Weighted cluster bounds for the Hubbard model on the triangular lattice at n = 1

Spin-½ electrons move on an infinite two-dimensional lattice. The bond vectors, in the lattice basis, are (1,0), (0,1), (1,1). Each site has six bonds.

  H = −Σ_bonds t T_ij + Σ_sites U d_i,

with T_ij = Σ_σ (c†_iσ c_jσ + h.c.), n_i = n_i↑ + n_i↓ and d_i = n_i↑ n_i↓. Here t = 1 and U = 1. There is n = 1 electron per site, and e is the ground-state energy per site. How well do clusters of 2 to 8 sites, and stars, bound e from below?

Bounds are rounded outwards (lower ones down, upper ones up), and levels are rounded down unless marked “about”. Unless stated otherwise, gaps and percentages come from the printed numbers.

Single bonds. Sharing each site's terms equally among its bonds writes H as a sum of two-site operators h.
  3 per cell: h = −T_12 + (1/6)(d_1 + d_2). Its covalent and even ionic singlets form [[0, −2], [−2, 1/6]]. With N = 0 to 4 electrons the lowest levels are 0, −1, 1/12 − (1/12)√577 ≥ −1.9185, −5/6 and 1/3.
A bond holds N = 2 on average, and that level lies on the levels' lower convex hull, so e ≥ 3 × [−1.9185] = −5.7555.

Stars. Give each site its own terms, with μ = 0.5, and half of each of its bonds. Its neighbours then enter through a single orbital 2, with hopping ½√(Σt²).
  Σt² = 6 × 1², so h = −√1.5 T_12 + d_1 − 0.5 n_1, with lowest levels 0, −1.5, −0.25 − 0.25√97 ≥ −2.7123, −1.5 and 0 for N = 0 to 4.
So e ≥ −2.7123 + 0.5 = −2.2123.

Upper bounds come from trial states. Uncorrelated sites, filled at random so as to minimize just the on-site terms, have energy 0. A Hartree–Fock state with no appreciable local spins and about equal densities on all sites gives e ≤ −1.7264. Separate strips holding 5/6 of the bonds, in matrix-product states of bond dimension 50, give e ≤ −1.4240. A gap is the distance from a lower bound to −1.7264, relative to the energy 1.7264 gained over the uncorrelated sites.

Anderson's clusters. Averaging a ground state over the lattice's symmetries keeps its energy and gives equivalent terms equal means. So if a cluster operator h has the same total coefficient, for each type of term, as one cell of H − μ Σ n_i, then e − μ = ⟨h⟩, which is at least the lowest level λ of h over all sectors of particle number and Sᶻ. Each bound has its own best μ, and a cluster's means refer to a mixture of the lowest states of h with the right density. The table gives the lower bound on e when each total is shared equally, and when the shares are optimized. Sites are named by position, so 10 is the site at (1,0).
row | sites | shape | bonds | largest sector | equal weights | optimized | gap | seconds
(a) | 00 01 11 | triangle | 3 | 9 | −2.7841 | −2.7841 | 61% | <0.1
(b) | 00 01 10 11 | two triangles | 5 | 36 | −2.7952 | −2.4600 | 42% | <0.1
(c) | 00 01 02 11 12 | three triangles | 7 | 100 | −2.6082 | −2.4498 | 42% | 0.2
(d) | 00 01 02 11 12 22 | four triangles | 9 | 400 | −2.7337 | −2.4416 | 41% | 0.3
(e) | 00 01 10 11 12 21 | four triangles | 9 | 400 | −2.6376 | −2.4412 | 41% | 0.6
(f) | 00 01 10 11 12 21 22 | six triangles | 12 | 1225 | −2.3305 | −2.2123 | 28% | 1
(g) | 00 01 02 10 11 12 21 22 | seven triangles | 14 | 4900 | −2.3674 | −2.1543 | 25% | 11
With equal weights (b), (d), (e) and (g) each lose to some smaller cluster. Optimized, (f) with 7 sites beats every equal-weight row.

Number the sites as listed, from 1. Row (b) has bonds 12 13 14 24 34. Its optimized weights, at μ = 1.7, round to
  h = −2.37(T_12 + T_13 + T_24 + T_34)/4 − 0.63 T_14 + 0.74(d_1 + d_4)/2 + 0.26(d_2 + d_3)/2 − 1.53(n_1 + n_4)/2 − 0.17(n_2 + n_3)/2.
With 0, 1, 2, … electrons the lowest levels are about 0.00, −2.09, −4.09, −4.157, −4.160, −4.160, −3.98, −3.21, −2.40. The proved minimum gives e ≥ −4.1604 + 1.7 = −2.4604. A separate certificate, not shown, has less rounded coefficients, and its own minimum over all particle numbers gives −2.4600.

Row (d) has bonds 12 14 23 24 25 35 45 46 56. Its optimized weights, at μ = 0.95, round to
  h = −1.2(T_12 + T_14 + T_23 + T_35 + T_46 + T_56)/6 − 1.8(T_24 + T_25 + T_45)/3 + 0.17(d_1 + d_3 + d_6)/3 + 0.83(d_2 + d_4 + d_5)/3 + 0.29(n_1 + n_3 + n_6)/3 − 1.24(n_2 + n_4 + n_5)/3.
The levels are about 0.00, −1.70, −3.33, −3.358, −3.391, −3.393, −3.392, −3.17, −2.94, −2.48, −2.02, −1.46, −0.90. The proved minimum gives e ≥ −3.3926 + 0.95 = −2.4426. A separate certificate with less rounded coefficients gives −2.4416.

Row (e) has bonds 12 13 14 24 25 34 36 45 46. Its optimized weights, at μ = 1.21, round to
  h = −0.64(T_12 + T_13)/2 − 0.6 T_14 − 0.85(T_24 + T_34)/2 − 0.35(T_25 + T_36)/2 − 0.56(T_45 + T_46)/2 + 0.19 d_1 + 0.29(d_2 + d_3)/2 + 0.42 d_4 + 0.1(d_5 + d_6)/2 − 0.2 n_1 − 0.4(n_2 + n_3)/2 − 0.65 n_4 + 0.04(n_5 + n_6)/2.
The levels are about 0.00, −1.59, −3.07, −3.35, −3.59, −3.636, −3.651, −3.50, −3.33, −2.98, −2.58, −2.05, −1.42. The proved minimum gives e ≥ −3.6512 + 1.21 = −2.4412.

Row (f) has bonds 12 13 14 24 25 34 36 45 46 47 57 67. In its certificate, at μ = 0.5, h is the sum over rows of the coefficient times the average of the operators.
operators | equal share | mean at equal shares (uncertified) | optimized coefficient, rounded
T_ij, total −3:
  T_12, T_13, T_25, T_36, T_57, T_67 | 1/2 | 0.95 | 0
  T_14, T_24, T_34, T_45, T_46, T_47 | 1/2 | 0.76 | −3
d_i, total 1:
  d_1, d_2, d_3, d_5, d_6, d_7 | 6/7 | 0.26 | 0
  d_4 | 1/7 | 0.10 | 1
n_i, total −0.5:
  n_1, n_2, n_3, n_5, n_6, n_7 | 6/7 | 1.06 | 0
  n_4 | 1/7 | 0.64 | −0.5
The levels are about 0.00, −1.50, −2.712, −2.712, −2.712, −2.712, −2.712, −2.712, −2.712, −2.712, −2.712, −2.712, −2.712, −1.50, 0.00. The proved minimum gives e ≥ −2.7123 + 0.5 = −2.2123. Equal weights let ⟨n_1⟩ exceed ⟨n_4⟩ by 0.42, and the optimum brings both to about 1.00.

Reweighting (f) gains 0.1182, or 20% of its gap at equal weights. By the unrounded bounds of separate runs, reweighting only T_ij gives 82% of that gain, only n_i gives 56% and only d_i gives 40%. Reweighting all but T_ij gives 56%, all but n_i gives 82% and all but d_i gives 86%.

The gap 0.4859 of (f) splits among the terms of H by the difference of their uncertified means:
term | coefficient per site | mean in the bound | in the best trial state | part of the gap
T_ij | −3 | 0.8123 | 0.6588 | 0.461
d_i | 1 | 0.2246 | 0.2500 | 0.025

Result: −2.1543 ≤ e ≤ −1.7264, a gap of 25%. The lower bound comes from row (g), by a separate certificate that is not shown.